A ground-state bootstrap for the chain of ℤ₂ matter and link spins

Each cell n ∈ ℤ has two spins ½, with Pauli matrices (Xₙ, Yₙ, Zₙ) and (X′ₙ, Y′ₙ, Z′ₙ), and

H = Σₙ [−XₙZ′ₙXₙ₊₁ − 1.5 (Zₙ + Z′ₙ) − X′ₙ].

Without a trial state, bound ⟨X′ₙ⟩ and the energy per cell, e, in every translation-invariant ground state.

Bounds are rounded outwards (lower ones down, upper ones up). Widths and percentages come from the printed bounds.

A ground state is stationary and no local operator A can lower its energy, so ⟨[H, A]⟩ = 0 and ⟨A†[H, A]⟩ ≥ 0. For example,

[H, Xₙ] = 2i(−1.5Yₙ),
[H, Zₙ] = 2i(Xₙ₋₁Z′ₙ₋₁Yₙ + YₙZ′ₙXₙ₊₁),
[H, X′ₙ] = 2i(−1.5Y′ₙ − XₙY′ₙXₙ₊₁),
[H, Z′ₙ] = 2i(Y′ₙ).

A semidefinite program over locally translation-invariant density matrices on five spins (ordered 1, 1′, 2, …) gives only ⟨X′ₙ⟩ ≥ −1. Each line adds one equation, or the real part of one inequality, rescaled and with its strings translated to the origin. It was picked for its gain and brevity, from up to 12 violated ones tried at that step. Its value at the previous optimum and the program's new bound follow.
- A = X′₁ + iY′₁ − Z′₁: ⟨7X′₁ + 8Z′₁ − 4X₁X₂ + 2X₁X′₁X₂ + 4X₁Z′₁X₂⟩ ≥ 10 (was −7.00), and now ⟨X′ₙ⟩ ≥ 0.272.
- A = 2X₂ + 2iY₂ + Z′₁X₂: ⟨27Z₁ + 2X′₁ − 12Z′₁ + 12Z′₁Z₂ + 16X₁Z′₁X₂⟩ ≥ 24 (was 4.39), and now ⟨X′ₙ⟩ ≥ 0.290.
- A = Y′₁ + 3iZ′₁: ⟨20X′₁ + 3Z′₁ + 2X₁Z′₁X₂⟩ ≥ 12 (was 9.97), and now ⟨X′ₙ⟩ ≥ 0.395.
- A = Y₁X₂: ⟨2Z₁Z′₁ − 3X₁X₂ + 3Y₁Y₂ + 2X₁Z′₁Z₂X₃⟩ = 0 (was −1.38), and now ⟨X′ₙ⟩ ≥ 0.407.

Starting afresh from ⟨X′ₙ⟩ ≤ 1:
- A = Y′₁: ⟨3X′₁ − 2Z′₁ + 2X₁X′₁X₂⟩ = 0 (was 3.00), and now ⟨X′ₙ⟩ ≤ 0.895.
- A = 2X₁ + 2iY₁ + iY₁X′₁: ⟨27Z₁ − 12X′₁ + 3Z′₁ + 12Z₁X′₁ + 18X₁Z′₁X₂ + 8X₁Z′₁X₂X′₂⟩ ≥ 24 (was −20.64), and now ⟨X′ₙ⟩ ≤ 0.705.
- A = X₁X′₁Y₂: ⟨3X₁X′₁X₂ − 3X₁Y′₁Y₂ − 3Y₁X′₁Y₂ − 2X₁X′₁Z₂Z′₂X₃⟩ = 0 (was −3.36), and now ⟨X′ₙ⟩ ≤ 0.624.
- A = X₁ + iY₁: ⟨3Z₁ + 2X₁Z′₁X₂⟩ ≥ 3 (was 2.46), and now ⟨X′ₙ⟩ ≤ 0.583.

Starting afresh from e ≤ 3.483:
- A = X′₁X₂ + 2iY′₁X₂ − Y′₁Y₂: ⟨12Z₁ + 5X′₁ + 12Z′₁ − 4X′₁Z₂ − 12Z′₁Z₂ − 4X₁X₂ + 6X₁Z′₁X₂⟩ ≥ 12 (was −37.89), and now e ≤ 0.266.
- A = 2Y′₁ + iZ′₁ + Y′₁Z₂: ⟨4Z₁ − 12X′₁ − 15Z′₁ − 8X′₁Z₂ − 12Z′₁Z₂ − 10X₁Z′₁X₂⟩ ≤ −8 (was 34.52), and now e ≤ −0.092.
- A = 2X₂ + iY₂ + Z′₁X₂: ⟨9Z₁ + X′₁ − 3Z′₁ + 6Z′₁Z₂ + 2X₁Z′₁X₂⟩ ≥ 6 (was −17.68), and now e ≤ −1.454.

The state may be averaged over complex conjugation and over the Pauli strings that commute with H, which settles many equations. With the remaining ones that fit the window (for single strings A within it), and the inequalities of all A on k adjacent spins, the bounds are as follows. Widths are those of e, relative to the estimate |e| ≈ 3.45311 from the trial state below.

spins | k | equations | ⟨X′ₙ⟩ | e | width / |e| | time
3 | 1 | 2 | 0.408 to 0.617 | −3.558 to −3.236 | 9.3% | 0.1 s
4 | 1 | 12 | 0.429 to 0.606 | −3.552 to −3.240 | 9.0% | 0.1 s
5 | 3 | 56 | 0.499 to 0.549 | −3.4807 to −3.422 | 1.7% | 2 s
6 | 3 | 240 | 0.499 to 0.549 | −3.4807 to −3.422 | 1.7% | 25 s

A matrix-product state of bond dimension 16 has ⟨X′ₙ⟩ = 0.5214 and proves e ≤ −3.45311. On five spins:

conditions | ⟨X′ₙ⟩
equations only | −0.767 to 0.767
equations, k = 1 | 0.462 to 0.571
equations, k = 2 | 0.475 to 0.560
equations, k = 3 | 0.499 to 0.549
e ≤ −3.45311 only | 0.344 to 0.644
equations, k = 3, e ≤ −3.45311 | 0.499 to 0.526

The interval from commutators, of width 0.050, is 6.0 times narrower than the one from the trial energy, of width 0.300. On five spins positivity alone gives e ≥ −3.4826, and commutators raise that to −3.4807, closing about 6% of its gap to −3.45311. Without a trial state, the best bounds are 0.499 ≤ ⟨X′ₙ⟩ ≤ 0.549 and −3.4807 ≤ e ≤ −3.422. They come from the first table's row for six spins. The programs' certificates are not printed.